Sums of squares for the gap of a 5-state chain with a matrix-product ground state

On an infinite chain with the states |0⟩, |1⟩, |2⟩, |3⟩, |4⟩, Ω has amplitudes ⋯A(s₁)A(s₂)⋯, where
A(0) = [[0,1,0], [0,0,−1], [2,0,0]]
A(1) = [[0,1,0], [0,0,1], [−1,0,0]]
A(2) = [[2,0,0], [0,−2,0], [0,0,1]]
A(3) = [[0,0,1], [1,0,0], [0,−1,0]]
A(4) = [[0,0,1], [−1,0,0], [0,1,0]]
In H = Σhᵢ, each h projects 2 adjacent sites on the kernel of their density matrix in Ω. Bound the bulk gap Δ.

All bounds are rounded outwards (lower ones down, upper ones up). The percentage width comes from the printed bounds, as does the percentage after “at least”, which is rounded down.

The entries of A(s₁)A(s₂) give the 2-site states that occur in Ω:
(1,1): |03⟩ − |04⟩ + |13⟩ − |14⟩ + 4|22⟩ + 2|30⟩ − |31⟩ + 2|40⟩ − |41⟩
(1,2): −2|02⟩ − 2|12⟩ + 2|20⟩ + 2|21⟩ − |33⟩ + |34⟩ − |43⟩ + |44⟩
(1,3): −|00⟩ + |01⟩ − |10⟩ + |11⟩ + 2|23⟩ + 2|24⟩ + |32⟩ + |42⟩
(2,1): −2|00⟩ + |01⟩ + 2|10⟩ − |11⟩ − 2|23⟩ + 2|24⟩ + 2|32⟩ − 2|42⟩
(2,2): |03⟩ − |04⟩ − |13⟩ + |14⟩ + 4|22⟩ + |30⟩ + |31⟩ − |40⟩ − |41⟩
(2,3): −|02⟩ + |12⟩ + 2|20⟩ − 2|21⟩ + |33⟩ + |34⟩ − |43⟩ − |44⟩
(3,1): 4|02⟩ − 2|12⟩ + 2|20⟩ − |21⟩ − |33⟩ + |34⟩ + |43⟩ − |44⟩
(3,2): 2|00⟩ + 2|01⟩ − |10⟩ − |11⟩ − |23⟩ + |24⟩ + 2|32⟩ − 2|42⟩
(3,3): 2|03⟩ + 2|04⟩ − |13⟩ − |14⟩ + |22⟩ + |30⟩ − |31⟩ − |40⟩ + |41⟩
They span 9 of 25 dimensions. Products of length 2 span all 3×3 matrices and 3 sites have exactly 9 zero-energy states. So on any longer stretch those differ only by their end indices, and Ω is the infinite chain's only one. The range of h, split into the parts P that it does not mix, is the orthogonal complement, spanned by these vectors:
P₁: |00⟩ − |01⟩ + |10⟩ − |11⟩ + |23⟩ + |24⟩; |01⟩ + |10⟩ + |11⟩ + |23⟩ − |24⟩ − |42⟩; 2|01⟩ + |10⟩ − |24⟩ + |42⟩; |01⟩ − |11⟩ + |24⟩ − 2|32⟩; |00⟩ − |01⟩ + |11⟩ − |23⟩ + 2|24⟩ − |32⟩
P₂: |33⟩ + |34⟩ + |43⟩ + |44⟩; |20⟩ − 2|34⟩; |02⟩ + |12⟩ − |33⟩ − 2|43⟩ + |44⟩; |02⟩ + |12⟩ + |20⟩ + 2|21⟩ + 2|33⟩; 2|12⟩ + |20⟩ − 2|33⟩ + |43⟩ + |44⟩
P₃: |14⟩ − |31⟩; |03⟩ − |04⟩ + |13⟩ − |14⟩ − |30⟩ − |40⟩; |03⟩ − |04⟩ − |13⟩ − |30⟩ + |40⟩ + |41⟩; |03⟩ + |04⟩ + |14⟩ − |30⟩ + |40⟩ − |41⟩; |03⟩ − |13⟩ + |14⟩ − |22⟩ + |30⟩ + |40⟩ − |41⟩; 2|13⟩ + |30⟩ + |31⟩ − |40⟩ + |41⟩

The transfer map E(X) = ΣA(s)XA(s)ᵀ is [[4,2,2], [2,4,2], [5,2,1]] on X₁₁,X₂₂,X₃₃ and [[−4,0,0], [−2,−2,−3], [1,0,2]] on X₁₂,X₂₃,X₃₁ (likewise transposed). From (x + 4)²(x + 2)²(x + 1)(x − 2)³(x − 8) = 0 its top eigenvalue is λ = 8, with left eigenvector L = diag(4, 3, 2) and right R = diag(1, 1, 1). The next in modulus is −4, so the correlation length is 1.44.

One site has density matrix [[15,−3,0,0,0], [−3,9,0,0,0], [0,0,30,0,0], [0,0,0,9,−1], [0,0,0,−1,9]]/72. A single mode Σₓe^(ikx)(Oₓ − ⟨O⟩)Ω is orthogonal to Ω, so Δ is at most its energy f/S, where f and S are the Fourier sums over all x of ⟨O₀†HOₓ⟩ and of the connected Cₓ = ⟨O₀†Oₓ⟩. The 9 best distinct bounds from the |s⟩⟨t|, with k the best multiple of π/2 or π/3 for each O:
O | ⟨O⟩ | C₀, C₁, C₂ | f | k | S | Δ ≤
|0⟩⟨1| | −1/24 | 71/576, −1/192, −3/512 | 0.1151 − 0.009903 cos k | π/2 | 0.1344 | 0.857
|0⟩⟨2| | 0 | 5/12, −1/96, 13/1152 | 0.3574 − 0.004952 cos k | π | 119/240 | 0.731
|0⟩⟨3| | 0 | 1/8, 5/192, −1/1536 | 0.1137 + 0.01174 cos k | 0 | 155/864 | 0.700
|0⟩⟨4| | 0 | 1/8, −1/64, 31/4608 | 0.1137 − 0.02158 cos k | π | 157/864 | 0.745
|2⟩⟨0| | 0 | 5/24, −1/96, 13/1152 | 0.167 − 0.00563 cos k | π | 23/80 | 0.601
|2⟩⟨1| | 0 | 1/8, −1/32, 7/1152 | 0.0908 − 0.0217 cos k | π | 31/144 | 0.523
|2⟩⟨2| | 5/12 | 35/144, 7/288, −7/2304 | 0.2887 − 0.004378 cos k | 0 | 371/1296 | 0.994
|2⟩⟨3| | 0 | 1/8, −1/72, 17/768 | 0.09104 − 0.004288 cos k | π | 163/720 | 0.422
|2⟩⟨4| | 0 | 1/8, −1/72, 29/2304 | 0.09104 − 0.005101 cos k | π | 143/720 | 0.485
Optimizing a plane wave of one tensor B that replaces the A's on 1, 2, 3 sites (36, 180, 900 parameters, 6 s) gives Δ ≤ 0.118, 0.108, 0.107 at k = π.

Lower bounds. Let εₘ be the least nonzero level of m consecutive terms with open ends. Terms more than 1 apart commute, so their products are ≥ 0, and ‖h‖ ≤ 1. Squaring the block and adding its translates, as Knabe did, then gives Δ ≥ (mεₘ − 1)/(m − 1), which no length below makes positive. More flexibly, a semidefinite program makes Σᵢⱼhᵢhⱼ/(m − |i − j|) − γΣhᵢ/m + Y⊗1 − 1⊗Y ≥ 0 on the block, where Y acts on the excited states of m − 1 terms, within each class of strings that they connect. Over all translates Y cancels and only distant products are missing, so H² ≥ γH and Δ ≥ γ.
m | largest matrix | εₘ ≥ | unknowns in Y | γ | seconds
2 | 42 | 0.0901 | 51 | fails (≈ −0.33) | 0.05
3 | 209 | 0.1249 | 2301 | 0.0788 | 8

What mattered at m = 3. Each version of that inequality is limited by a worst block state (uncertified), whose products at distance 0, 1, … add up to about the best γ, in units of its energy. With Y = 0 it has 29, 52, 19% of its energy on successive terms, whereas Y forces equal shares.
version | % of its energy in the leading parts of h | products by distance | γ
Y = 0 | P₁: 37, P₂: 34, P₃: 29 | 1.000, −1.315, 0.040 | none
no products beyond distance 1 | P₂: 34, P₃: 33, P₁: 33 | 1.000, −1.134 | none
full | P₁: 41, P₃: 31, P₂: 28 | 1.0000, −0.9723, 0.0512 | 0.0788
The best trial state puts 43, 26, 31% of its energy in P₁, P₂, P₃.

So 0.0788 ≤ Δ ≤ 0.107, a width of 26% of the upper bound. The level ε₃ exceeds Δ by at least 16%. A ring of 6 sites has gap 0.107 (uncertified).